Ground state of 5 logarithmic charges on the half-line x > −2 beside 2 fixed charges

5 classical unit charges move on the half-line x > −2, with the pair energy −ln|x − x′|. Each also has the energy U(x) = (1/2)x − ln|x + 2| − 2 ln|x|, from a uniform field, a charge 1 fixed at −2 and a charge 2 fixed at 0. Find the lowest energy E₀, and how many charges lie on each side of 0.

Bounds, including the cost of any other n, are rounded outwards (lower ones down, upper ones up). Gaps come from the printed bounds.

With the order fixed, and the number n of charges left of 0, every term is convex, so the energy lies above its tangent plane and a stationary point is that sector's minimum. Following Stieltjes, let y = Π(x − x_i). The force on x_i from the other mobile charges is y″/(2y′), and must equal U′ = 1/2 − 1/(x + 2) − 2/x. So (x² + 2x)y″ + (−x² + 4x + 8)y′ vanishes at all 5 zeros of y, and is a multiple of y. The leading power fixes the factor as −5x + λ, with λ still free.

Moving −5xy to the left leaves a tridiagonal eigenvalue problem for λ:
1 ↦ 5x
x ↦ 4x² + 4x + 8
x² ↦ 3x³ + 10x² + 20x
x³ ↦ 2x⁴ + 18x³ + 36x²
x⁴ ↦ x⁵ + 28x⁴ + 56x³
x⁵ ↦ 40x⁵ + 80x⁴
The leading minors of λ minus this matrix, by the three-term recursion, are
λ
λ² − 4λ − 40
λ³ − 14λ² − 80λ + 400
λ⁴ − 32λ³ + 64λ² + 2272λ − 2880
λ⁵ − 60λ⁴ + 848λ³ + 2048λ² − 57536λ + 35840
λ⁶ − 100λ⁵ + 3168λ⁴ − 29312λ³ − 144576λ² + 2155520λ − 1203200

The last has 6 real roots. Each gives a y with a different n, as isolating its zeros in interval arithmetic shows, so every sector is covered. Σx and E use the unrounded zeros.
λ | Σx | zeros | n | E, at least
−7.572 | 47.572 | 2.083, 4.64, 8.138, 12.908, 19.803 | 0 | −27.4612
0.584 | 39.416 | −1.552, 3.44, 7.006, 11.805, 18.717 | 1 | −28.516052
9.418 | 30.582 | −1.715, −1.077, 5.509, 10.446, 17.419 | 2 | −26.1656
19.736 | 20.264 | −1.798, −1.351, −0.739, 8.477, 15.675 | 3 | −20.3028
31.879 | 8.121 | −1.849, −1.513, −1.044, −0.526, 13.053 | 4 | −10.5599
45.955 | −5.955 | −1.883, −1.621, −1.247, −0.813, −0.39 | 5 | 3.5605
Each sector attains its E, so −28.516052 ≤ E₀ ≤ −28.516051, with n = 1. Any other n costs at least 1.0 more. For n = 1, y ≈ x⁵ − 39.42x⁴ + 500.3x³ − 2169x² + 602.8x + 8264.

Cluster bounds, for comparison. Averaging over all subsets of m charges, E is 20/(m(m − 1)) times the mean energy of a subset in the weaker field tU, with t = (m − 1)/4. The same equation gives a subset's minimum. The last column is the gap per pair, relative to the unit coupling.
m | t | best positions | minimum | factor | lower bound | gap
2 | 1/4 | 3.2, 15.806 | −3.25224 | 10 | −32.523 | 40%
3 | 1/2 | −1.54, 6.183, 15.956 | −9.16620 | 10/3 | −30.554 | 20%
4 | 3/4 | −1.547, 4.3, 9.597, 17.628 | −17.62510 | 5/3 | −29.376 | 8.6%